At which order in the interaction does each density-matrix bound fail? Arsabenzene (C₅H₅As), (6e, 6o)

The model geometry is planar C2v, with these bond lengths in Å: C1–C2, C1–C5 1.39; C2–C3, C4–C5 1.38; C3–As, C4–As 1.85; C1–H1 1.08; C2–H2, C5–H5 1.08; C3–H3, C4–H4 1.09. Angles: C5–C1–C2 124°, C3–C2–C1 124°, H2–C2–C1 117°, H3–C3–C2 117°. H is the Coulomb Hamiltonian of 6 electrons in the 6 active orbitals of a ¹A₁ CASSCF/def2-SVP solution, with 31 inner orbitals (17 a₁, 1 a₂, 3 b₁, 10 b₂) kept full. The orbitals listed are the canonical Hartree–Fock orbitals of this H. This finite model is defined by its integrals in double precision, and its lower bounds say nothing about the continuum.

Orbitals (C2v labels; main atomic weights):
1 (b₁): π(C–C); C2/C5 2p 43%, C3/C4 2p 26%, C1 2p 24%
2 (a₂): π(C2–C3, C4–C5); C3/C4 2p 51%, C2/C5 2p 48%
3 (b₁): π(C–As); As 4p 45%, C1 2p 24%
4 (b₁): π*(C–As); As 4p 41%, C3/C4 2p 29%
5 (a₂): π*(C2–C3, C4–C5); C2/C5 2p 51%, C3/C4 2p 48%
6 (b₁): π*(C–C); C2/C5 2p 45%, C1 2p 27%

The determinant Φ with occupations |222000⟩ lies at −2426.0019 hartree. E is H's lowest singlet eigenvalue, in millihartree (mEh) from there, and −E will be called the correlation energy. Now let F be Φ's Fock operator and H(λ) = F + λ(H − F), with integrals again in double precision. E(λ) is its lowest singlet eigenvalue minus ⟨Φ|H(λ)|Φ⟩. How do the lower bounds on E(λ)/λ² depend on λ?

Energy bounds are rounded outwards (lower ones down, upper ones up). The gaps and percentages that follow come from the printed numbers.

⟨H⟩ is linear in the one- and two-electron density matrices (the moments), so its minimum under conditions that every state obeys is a lower bound, here certified in interval arithmetic. The minimizing moments are called the optimum. With annihilators a, occupations n = a†a and their total N, ⟨B†B⟩ ≥ 0 for any linear combination B of monomials aa (D), a†a† (Q) or a†a (G). For aaa (T1) or a†aa (T2), the three-electron terms cancel in ⟨B†B + BB†⟩ ≥ 0. The moments are spin-invariant, and obey the sum rules ⟨X(N − 6)⟩ = ⟨XS_z⟩ = 0 for X = 1 or a†a.

The orbital energies are −489, −356, −306, 83, 159, 371 mEh. As λ → 0, E/λ² tends to the MP2 energy. In it, moving electrons i,j → a,b gives −c(x² + y² − xy)/Δ, with the repulsion integrals x = (i,a|j,b) and y = (i,b|j,a), the rise Δ in orbital energies, and c = 1, 2 or 4 orderings of the indices. The largest terms are:
2,3 → 4,5: (2,4|3,5) = −39 and (2,5|3,4) = 11, so −4×(39² + 11² + 39×11)/904 = −9.2
3,3 → 4,4: (3,4|3,4) = 69, so −69²/778 = −6.1
2,2 → 5,5: (2,5|2,5) = 75, so −75²/1030 = −5.5
1,2 → 5,6: (1,5|2,6) = 46 and (1,6|2,5) = 35, so −4×(46² + 35² − 46×35)/1375 = −5.0
1,3 → 4,6: (1,4|3,6) = −35 and (1,6|3,4) = −22, so −4×(35² + 22² − 35×22)/1249 = −3.0
2,2 → 4,4: (2,4|2,4) = 47, so −47²/878 = −2.5
3,3 → 5,5: (3,5|3,5) = 43, so −43²/930 = −2.0
From unrounded integrals, all terms add up to −42.06 (uncertified).

Bounds on E/λ², from above by the numerically exact full-CI state Ψ, with each gap as a share of that correlation energy. Pauli caps each spin orbital at one electron, and – was not solved. At λ = 2, the lowest state is no longer one that resembles Φ.
λ | weight of Φ | upper | D+Pauli | DQ | DG | DQG | DQG+T1 | DQG+T1+T2
1/32 | 0.99996 | −42.562 | −22510 (52788%) | −140.9 (231%) | −49.65 (17%) | −47.95 (13%) | −42.992 (1.0%) | –
1/16 | 0.99983 | −43.079 | −11415 (26398%) | −141.2 (228%) | −50.32 (17%) | −48.54 (13%) | −43.511 (1.0%) | –
1/8 | 0.9993 | −44.1660 | −5869 (13189%) | −141.9 (221%) | −51.76 (17%) | −49.78 (13%) | −44.609 (1.0%) | −44.1672 (0.0027%)
1/4 | 0.9969 | −46.5717 | −3101 (6559%) | −144.0 (209%) | −54.96 (18%) | −52.63 (13%) | −47.078 (1.1%) | −46.5784 (0.014%)
1/2 | 0.9838 | −52.6353 | −1723 (3173%) | −150.9 (187%) | −63.12 (20%) | −60.14 (14%) | −53.481 (1.6%) | −52.6842 (0.093%)
1 | 0.864 | −74.988 | −1039 (1286%) | −417 (456%) | −90.09 (20%) | −86.78 (16%) | −77.82 (3.8%) | −75.517 (0.71%)
2 | 0.001 | −193.2334 | −705 (265%) | −650 (236%) | −196.34 (1.6%) | −196.10 (1.5%) | −193.785 (0.29%) | −193.4287 (0.10%)
−1/2 | 0.9925 | −35.6790 | −1823 (5009%) | −141.6 (297%) | −41.41 (16%) | −40.52 (14%) | −36.343 (1.9%) | −35.7020 (0.064%)
−1 | 0.977 | −31.2976 | −1079 (3348%) | −153.0 (389%) | −37.56 (20%) | −36.23 (16%) | −32.426 (3.6%) | −31.3929 (0.30%)
seconds at λ = 1 | – | – | 0.06 | 0.07 | 0.1 | 0.1 | 0.3 | 1.1

If a gap in E goes as λᵖ, then doubling λ multiplies the gap in E/λ² by 2ᵖ⁻².
conditions | λ | p
D+Pauli | 1/32 to 1/16 | 2 + log₂(11371.921/22467.438) = 1.0
DQ | 1/32 to 1/16 | 2 + log₂(98.121/98.338) = 2.0
DG | 1/32 to 1/16 | 2 + log₂(7.241/7.088) = 2.0
DQG | 1/32 to 1/16 | 2 + log₂(5.461/5.388) = 2.0
DQG+T1 | 1/32 to 1/16 | 2 + log₂(0.432/0.430) = 2.0
DQG+T1+T2 | 1/4 to 1/2 | 2 + log₂(0.0489/0.0067) = 4.9
To judge by these couplings: D+Pauli fails already at first order; DQ, DG, DQG and DQG+T1 get the second-order (MP2) term wrong; DQG+T1+T2 has an error that falls much faster than λ².

An eigenvalue is the least value of a condition's mean square over B with coefficients of norm 1. These are uncertified, like the moments below (– if above −10⁻⁵).
λ | 1/8 | 1/4 | 1/2 | 1 | 2 | −1/2 | −1
G at the DQ optimum | −0.0041 | −0.016 | −0.067 | −2.0 | −2.0 | −0.071 | −0.33
T1 at the DQG optimum | −0.00011 | −0.00042 | −0.0024 | −0.016 | −0.17 | −0.0010 | −0.0026
T2 at the DQG optimum | −0.00021 | −0.00092 | −0.0045 | −0.021 | −0.22 | −0.0018 | −0.0041

At λ = 1/4, the DQ optimum violates G, for example on orbitals 2 [π(C2–C3, C4–C5)] and 3 [π(C–As)]. Take B₁ = a†₂↑a₃↑ and B₂ = a†₃↓a₂↓.
rounded mean of | Ψ | DQ
B₁†B₁ = (1−n₂↑)n₃↑ = n₃↑ − n₂↑n₃↑ | 0.001 | −0.001
B₂†B₂ = n₂↓(1−n₃↓) = n₂↓ − n₂↓n₃↓ | 0.001 | −0.001
B₁†B₂ = a†₃↑a₂↑a†₃↓a₂↓ = a†₃↑a†₃↓a₂↓a₂↑ | 0.001 | 0.004
The last column's −0.001 for B₁ is already impossible, and the cross term makes it worse. For B = B₁ − B₂, ⟨B†B⟩ = −0.001 − 0.001 − 2×0.004 = −0.010, against 0.000 in Ψ.

At λ = 1/4, the DQG optimum violates T1, for example on orbitals 1 [π(C–C)], 2 [π(C2–C3, C4–C5)], 3 [π(C–As)], 4 [π*(C–As)] and 5 [π*(C2–C3, C4–C5)]. Take B₁ = a₃↑a₂↑a₁↑ and B₂ = a₅↑a₄↑a₁↑ (braces are anticommutators).
rounded mean of | Ψ | DQG
{B₁†, B₁} = n₁↑n₂↑n₃↑ + (1−n₁↑)(1−n₂↑)(1−n₃↑) = 1 − n₁↑ − n₂↑ − n₃↑ + n₁↑n₂↑ + n₁↑n₃↑ + n₂↑n₃↑ | 0.99711 | 0.99778
{B₂†, B₂} = n₁↑n₄↑n₅↑ + (1−n₁↑)(1−n₄↑)(1−n₅↑) | 0.00037 | −0.00003
{B₁†, B₂} = [n₁↑ + (1−n₁↑)]a†₂↑a†₃↑a₅↑a₄↑ = a†₂↑a†₃↑a₅↑a₄↑ | 0.01487 | 0.01633
The last column's −0.00003 for B₂ is already impossible, and the cross term makes it worse. For B = B₁ − 37B₂, ⟨B†B + BB†⟩ = 0.99778 − 1369×0.00003 − 74×0.01633 = −0.25171, against 0.40326 in Ψ.

At λ = 1/4, the DQG optimum violates T2, for example on orbitals 1 [π(C–C)], 2 [π(C2–C3, C4–C5)] and 4 [π*(C–As)]. Take B₁ = a†₄↓a₂↑a₁↑ and B₂ = a†₂↓a₄↑a₁↑.
rounded mean of | Ψ | DQG
{B₁†, B₁} = n₁↑n₂↑(1−n₄↓) + (1−n₁↑)(1−n₂↑)n₄↓ = n₄↓ + n₁↑n₂↑ − n₁↑n₄↓ − n₂↑n₄↓ | 0.99709 | 0.99773
{B₂†, B₂} = n₁↑(1−n₂↓)n₄↑ + (1−n₁↑)n₂↓(1−n₄↑) | 0.00039 | −0.00003
{B₁†, B₂} = −[n₁↑ + (1−n₁↑)]a†₂↑a†₂↓a₄↓a₄↑ = −a†₂↑a†₂↓a₄↓a₄↑ | 0.01361 | 0.01305
The last column's −0.00003 for B₂ is already impossible, and the cross term makes it worse. For B = B₁ − 46B₂, ⟨B†B + BB†⟩ = 0.99773 − 2116×0.00003 − 92×0.01305 = −0.26635, against 0.57021 in Ψ.

At λ = 2, the DQ optimum violates G, for example on orbitals 2 [π(C2–C3, C4–C5)] and 5 [π*(C2–C3, C4–C5)]. For B = a†₂↑a₅↑, B†B = (1−n₂↑)n₅↑ = n₅↑ − n₂↑n₅↑ has the mean 0.389 in Ψ, but −0.500 in that optimum.

At λ = −1, the DG optimum violates Q, for example on orbitals 2 [π(C2–C3, C4–C5)], 3 [π(C–As)], 4 [π*(C–As)] and 5 [π*(C2–C3, C4–C5)]. Take B₁ = a†₅↑a†₅↓, B₂ = a†₄↑a†₄↓, B₃ = a†₃↑a†₃↓ and B₄ = a†₂↑a†₂↓.
rounded mean of | Ψ | DG
B₁†B₁ = (1−n₅↑)(1−n₅↓) = 1 − n₅↑ − n₅↓ + n₅↑n₅↓ | 0.9862 | 0.9847
B₂†B₂ = (1−n₄↑)(1−n₄↓) = 1 − n₄↑ − n₄↓ + n₄↑n₄↓ | 0.9855 | 0.9838
B₃†B₃ = (1−n₃↑)(1−n₃↓) = 1 − n₃↑ − n₃↓ + n₃↑n₃↓ | 0.0063 | 0.0070
B₄†B₄ = (1−n₂↑)(1−n₂↓) = 1 − n₂↑ − n₂↓ + n₂↑n₂↓ | 0.0058 | 0.0054
B₁†B₂ = a₅↓a₅↑a†₄↑a†₄↓ = a†₄↑a†₄↓a₅↓a₅↑ | 0.0060 | 0.0063
B₁†B₃ = a₅↓a₅↑a†₃↑a†₃↓ = a†₃↑a†₃↓a₅↓a₅↑ | 0.0429 | 0.0493
B₁†B₄ = a₅↓a₅↑a†₂↑a†₂↓ = a†₂↑a†₂↓a₅↓a₅↑ | 0.0518 | 0.0517
B₂†B₃ = a₄↓a₄↑a†₃↑a†₃↓ = a†₃↑a†₃↓a₄↓a₄↑ | 0.0607 | 0.0646
B₂†B₄ = a₄↓a₄↑a†₂↑a†₂↓ = a†₂↑a†₂↓a₄↓a₄↑ | 0.0472 | 0.0556
B₃†B₄ = a₃↓a₃↑a†₂↑a†₂↓ = a†₂↑a†₂↓a₃↓a₃↑ | 0.0058 | 0.0027
For B = B₁ + B₂ − 7B₃ − 8B₄, the last column gives ⟨B†B⟩ = 0.9847 + 0.9838 + 49×0.0070 + 64×0.0054 + 2×0.0063 − 14×0.0493 − 16×0.0517 − 14×0.0646 − 16×0.0556 + 112×0.0027 = −0.3393, against 0.2788 in Ψ.

The DQ gap is 23 times the DG gap with repulsion (λ = 1), and 19 times it with attraction (λ = −1).